Delsarte–Yudin and Cohn–Woo three-point bounds for 12 particles on the sphere S³ with the Gaussian core exp(−2r²)

N = 12 classical particles lie on the unit sphere in ℝ⁴, and r is the chord between two. The energy E sums exp(−2r²) over all 66 pairs, and E₀ is its minimum.

Bounds are rounded outwards (lower ones down, upper ones up). The percentages that pairs and triples leave or close come from the printed bounds, and shares of the slack are rounded so that they add up.

With t = x·y = 1 − r²/2, a pair has f(t) = exp(4t − 4). The zonal polynomials of S³ are P₁ = t, P₂ = (4t² − 1)/3, P₃ = 2t³ − t, P₄ = (16t⁴ − 12t² + 1)/5, … By the addition theorem, each structure factor S_k = 1 + (1/6) Σ_pairs P_k(t) is a sum of squares. For h = Σ c_k P_k,
E = 72 c₀ − 6 h(1) + Σ_pairs (f − h) + 6 Σ_(k≥1) c_k S_k,
so E₀ ≥ 72 c₀ − 6 h(1) if h ≤ f and c₁, c₂, … ≥ 0.

Where should h touch f? The uniform moments are ⟨t^j⟩ = 0, 1/4, 0, 1/8, … If S₁ to S_m vanished, a particle's 11 partners would have Σ t^j = 12⟨t^j⟩ − 1 = −1, 2, −1, 1/2, … up to j = m. Rule m, the Gauss or Radau quadrature for these sums, puts w partners at each root t of a polynomial. As f's derivatives are nonnegative, its Hermite interpolant there is an h ≤ f. Each has c_k ≥ 0, and proves E₀ ≥ 6 Σ w f. The last column is the rule's own 1 + Σ w P_(m+1)(t), which no real configuration can make negative. All entries are calculated from the unrounded t and w.
m | polynomial | t (w) | f(t) | lower bound | S_(m+1)
1 | 11t + 1 | −1/11 (11) | 0.01273 | 0.84 | −2.5
2 | (t + 1)(10t − 1) | −1 (1.91), 1/10 (9.09) | 0.0003355, 0.02732 | 1.494 | −1.8
3 | 7t² + 3t − 1 | −0.649 (3.94), 0.220 (7.06) | 0.001367, 0.04419 | 1.9047 | 0.69
At m = 4 the rule needs w = −3.0 at t = −1. Rule 3 has S₅ = 2.9, S₆ = 0.81, S₇ = −0.27, S₈ = 1.2, S₉ = 1.2. Imposing S_k ≥ 0 up to k = 16 gives 1.9187.

For an explicit h of degree 3, round the nodes to −0.6, −0.6, 0.2, 0.2 (doubled where h is tangent). Calculated unrounded and shown to 6 decimals, f's divided differences are
order 0: 0.001662, 0.001662, 0.040762, 0.040762
order 1: 0.006646, 0.048876, 0.163049
order 2: 0.052787, 0.142716
order 3: 0.112412
h = 0.001662 + 0.006646(t + 0.6) + 0.052787(t + 0.6)² + 0.112412(t + 0.6)²(t − 0.2)
= 0.016559 + 0.08348t + 0.165199t² + 0.112412t³
= 0.057859 + 0.139686 P₁ + 0.123899 P₂ + 0.056206 P₃.
Here f − h = (t + 0.6)²(t − 0.2)² f⁽⁴⁾(ξ)/24 ≥ 0, h(1) = 0.37765 and E₀ ≥ 1.899.

Could real particles follow rule 3? Call its shells A, B. The polynomials ℓ_a = Σ ℓ_ak P_k that are 1 on shell a and 0 on the others are 0.2534 − 1.1508 P₁, 0.7466 + 1.1508 P₁. Sums of their products would be uniform averages, so a pair in shell c, at t, would carry 12 Σ ℓ_ak ℓ_bk P_k(t)/n_k − ℓ_a(1)δ_bc − ℓ_b(1)δ_ac triangles with the other sides a and b, where n_k = 1, 4 counts harmonics. The table uses the unrounded t and ℓ.
ab on c | Gram determinant | count
AA on A | −0.809 | −0.012
AB on A | 0.295 | 2.95
BB on A | 0.419 | 4.111
AA on B | 0.295 | 1.645
AB on B | 0.419 | 2.293
BB on B | 0.876 | 3.769
The count is negative for AA on A. About one particle, each of its B partners would see others at azimuthal cosines −0.733 (×2.293), 0.18 (×3.769), so (from the unrounded values) their structure factors on S² would start 0, 0, 0.3, 1.11, 3.02, 0.02, −0.16, first negative at k = 7.

For three distinct particles x, y, z let u = x·y, v = x·z, p = y·z − uv and q = (1 − u²)(1 − v²). The zonal polynomials of the azimuths about x become Q₀ = 1, Q₁ = p, Q₂ = (3p² − q)/2, Q₃ = (5p³ − 3pq)/2, Q₄ = (35p⁴ − 30p²q + 3q²)/8, Q₅ = (63p⁵ − 70p³q + 15pq²)/8, … Averaged over triples, M_k[i, j] = 10⟨u^i v^j Q_k⟩ + ⟨u^(i+j) (1 − u²)^k⟩ is positive semidefinite, by the same addition theorem, and the Gram determinant requires q ≥ p². A semidefinite program adds this up to total degree D, and interval arithmetic verifies its bound.
D | moments | nearest shells t (w) with w > 0.06, uncertified | lower bound | seconds
6 | 22 | −0.68 (3.4), −0.36 (0.8), 0.23 (6.8) | no gain | 0.3
8 | 40 | −0.67 (3.4), −0.32 (0.7), 0.23 (6.8) | 1.9200 | 0.4
10 | 66 | −0.69 (3), −0.49 (0.9), −0.07 (0.5), 0.23 (6.5), 0.42 (0.1) | 1.9288 | 0.4
12 | 101 | −0.75 (1.6), −0.59 (1.9), −0.31 (0.8), 0.19 (2.9), 0.26 (3.8) | 1.93626 | 1.2
14 | 146 | −0.77 (1.2), −0.63 (2), −0.36 (1.1), 0.04 (0.2), 0.24 (6.5) | 1.93685 | 3.3
16 | 203 | −0.73 (2.1), −0.51 (1.9), −0.07 (0.5), 0.23 (4.7), 0.27 (1.8) | 1.93829 | 9.1
At D = 14 and 16 the partners aren't all resolved into sharp shells. Each t is a group's mean, and the rms spread about the means is 0.02 and 0.05.

The best of 1000 numerical descents has, numerically, the same distances around every particle. Its pairs lie at t = −0.744 (×12), −0.512 (×12), 0.025 (×6), 0.231 (×12), 0.256 (×24), where f = 0.0009347, 0.002359, 0.02022, 0.04624, 0.05103 (at the unrounded t). Its verified energy gives 1.93829 ≤ E₀ ≤ 1.94038. Pairs alone leave 1.1% of the upper bound. Triples close 0% of that at D = 6, 6.0% at D = 8, 46.6% at D = 10, 81.0% at D = 12, 83.7% at D = 14 and 90.4% at D = 16, leaving 0.11%.

At D = 12 the gain over pairs (uncertified) falls to 95% without q ≥ p², 38% without M₁, 18% without M₂, 89% without M₃ and 20% without M₄. It stays above 95% without any one of M₀ and M₅. These tests don't cover the other constraints. At D = 16, S₁ to S₇ are 0, 0.0026, 0.0010, 0.86, 2.6, 0.91, 0.15 in the relaxed optimum (where 0 means under 10⁻⁴) and 0, 0.0024, 0, 0.87, 2.6, 0.90, 0.16 in the trial. On the trial, the certificate's slack comes from M₄ (64%), penalized triangles (13%), M₂ (10%), M₃ (6%) and smaller terms (7%).